Sums of squares for the gap of a 5-state chain with a matrix-product ground state

On an infinite chain with the states |0⟩, |1⟩, |2⟩, |3⟩, |4⟩, Ω has amplitudes ⋯A(s₁)A(s₂)⋯, where
A(0) = [[0,0,0], [0,1,0], [−1,0,0]]
A(1) = [[0,1,0], [−1,0,0], [0,0,0]]
A(2) = [[0,1,0], [0,0,0], [0,0,0]]
A(3) = [[0,1,0], [0,0,0], [0,1,0]]
A(4) = [[0,0,0], [1,0,−1], [0,0,0]]
In H = Σhᵢ, each h = 3P₁ + P₂ + 2P₃ + P₄ acts on 2 adjacent sites. The P's project on the spans of these orthogonal vectors (squared norms in brackets):
P₁: φ₁ = |22⟩ (1); φ₂ = |23⟩ (1); φ₃ = |32⟩ (1); φ₄ = |33⟩ (1); φ₅ = |43⟩ (1); φ₆ = |44⟩ (1)
P₂: φ₇ = |00⟩ + |12⟩ (2); φ₈ = |13⟩ + |41⟩ (2); φ₉ = |11⟩ − |21⟩ + |42⟩ (3); φ₁₀ = |00⟩ − |12⟩ + |13⟩ − |41⟩ (4); φ₁₁ = 3|00⟩ + 4|11⟩ − 3|12⟩ − 3|13⟩ − 4|21⟩ + 3|41⟩ − 8|42⟩ (132)
P₃: φ₁₂ = |02⟩ − |03⟩ (2); φ₁₃ = |10⟩ − |20⟩ (2); φ₁₄ = |02⟩ + |03⟩ − |10⟩ − |20⟩ + 2|30⟩ (8); φ₁₅ = 8|01⟩ − 3|02⟩ − 3|03⟩ − |10⟩ − |20⟩ + 2|30⟩ + 8|40⟩ (152)
P₄: φ₁₆ = |14⟩ − |24⟩ (2)
Bound the bulk gap Δ.

All bounds are rounded outwards (lower ones down, upper ones up). The percentage width comes from the printed bounds.

The entries of A(s₁)A(s₂) give the 2-site states that occur in Ω:
(1,1): −|11⟩ + |14⟩ − |21⟩ + |24⟩ − |31⟩ + |34⟩
(1,2): |10⟩ + |20⟩ + |30⟩
(1,3): −|14⟩ − |24⟩ − |34⟩
(2,1): −|01⟩ + |04⟩ + |40⟩
(2,2): |00⟩ − |11⟩ − |12⟩ − |13⟩ + |41⟩ + |42⟩
(2,3): −|04⟩
(3,1): −|31⟩ + |34⟩
(3,2): −|01⟩ − |02⟩ − |03⟩ + |30⟩
(3,3): −|34⟩
They span 9 of 25 dimensions. Products of length 2 span all 3×3 matrices and 3 sites have exactly 9 zero-energy states. So on any longer stretch those differ only by their end indices, and Ω is the infinite chain's only one.

The transfer map E(X) = ΣA(s)XA(s)ᵀ is [[0,0,3,0,0], [0,0,1,0,0], [2,−1,1,−1,1], [0,0,1,0,0], [1,0,1,0,0]] on X₁₁,X₁₃,X₂₂,X₃₁,X₃₃ and [[0,−1,0,0], [−1,0,0,0], [0,−1,0,0], [−1,0,0,0]] on X₁₂,X₂₁,X₂₃,X₃₂. From (x + 1)³x⁴(x − 1)(x − 3) = 0 its top eigenvalue is λ = 3, with left eigenvector L = [[7,0,−3], [0,9,0], [−3,0,3]] and right R = [[3,0,1], [0,3,0], [1,0,2]]. The next in modulus is 1, so the correlation length is 0.910.

Upper bound. Superpose, with phases zˣ = e^(ikx), the states in which site x has B in place of A, where B(0) = 2e₃₁, B(1) = 4e₂₁, B(2) = 0, B(3) = 3e₃₂, B(4) = −4e₂₁ in matrix units eᵢⱼ. A term of H feels only the copies with B under it, and each φ with N ≠ 0 contributes:
φ | N = ⟨φ|BA + zAB⟩ | weight × tr(N†LNR)/‖φ‖²
φ₅ | (−4−3z)e₂₂ | 2025 + 1944 cos k
φ₇ | 4e₂₂ | 216
φ₁₀ | 4e₂₂ | 108
φ₁₁ | 12e₂₂ | 324/11
φ₁₄ | 10e₃₂ | 225
φ₁₅ | 16ze₂₁ + 10e₃₂ | 1953/19
The sum 2706 + 1944 cos k, over λ²tr(LR) = 432, is the energy per site: 1.764 at k = π. Less their component −11/8 along Ω, copies 0,1,2,3 sites apart overlap by 315/64, −73/64, 671/576, −979/1728, and the Fourier sum of all overlaps is the squared norm per site, 23/2. So Δ ≤ 0.154. The single mode Σₓe^(ikx)(Oₓ − ⟨O⟩)Ω with O = |4⟩⟨4| and k = π gives 0.564. Optimizing B on 1, 2, 3 sites (36, 180, 900 parameters, 8 s) gives Δ ≤ 0.147, 0.123, 0.122 at k = π.

Lower bounds. Let εₘ be the least nonzero level of m consecutive terms with open ends. Terms more than 1 apart commute, so their products are ≥ 0, and ‖h‖ ≤ 3. Squaring the block and adding its translates, as Knabe did, then gives Δ ≥ (mεₘ − 3)/(m − 1), which no length below makes positive. More flexibly, a semidefinite program makes Σᵢⱼhᵢhⱼ/(m − |i − j|) − γΣhᵢ/m + Y⊗1 − 1⊗Y ≥ 0 on the block, where Y acts on the excited states of m − 1 terms, within each class of strings that they connect. Over all translates Y cancels and only distant products are missing, so H² ≥ γH and Δ ≥ γ.
m | largest matrix | εₘ ≥ | unknowns in Y | γ | seconds
2 | 42 | 0.1595 | 32 | fails (≈ −0.85) | 0.1
3 | 223 | 0.1111 | 1557 | 0.0705 | 7

What mattered at m = 3. Each version of that inequality is limited by a worst block state (uncertified), whose products at distance 0, 1, … add up to about the best γ, in units of its energy. With Y = 0 it has 45, 52, 3% of its energy on successive terms, whereas Y forces equal shares.
version | % of its energy in the leading parts of h | products by distance | γ
Y = 0 | P₃: 52, P₁: 31, P₂: 14, P₄: 3 | 2.144, −2.998, 0.0001 | none
no products beyond distance 1 | P₂: 43, P₃: 42, P₁: 14, P₄: 1 | 1.699, −1.996 | none
full | P₂: 53, P₃: 38, P₁: 8, P₄: 1 | 1.5462, −1.6220, 0.1463 | 0.0705
The best trial state puts 10, 51, 39, <1% of its energy in P₁, P₂, P₃, P₄.

So 0.0705 ≤ Δ ≤ 0.122, a width of 42% of the upper bound. A ring of 6 sites has gap 0.122 (uncertified).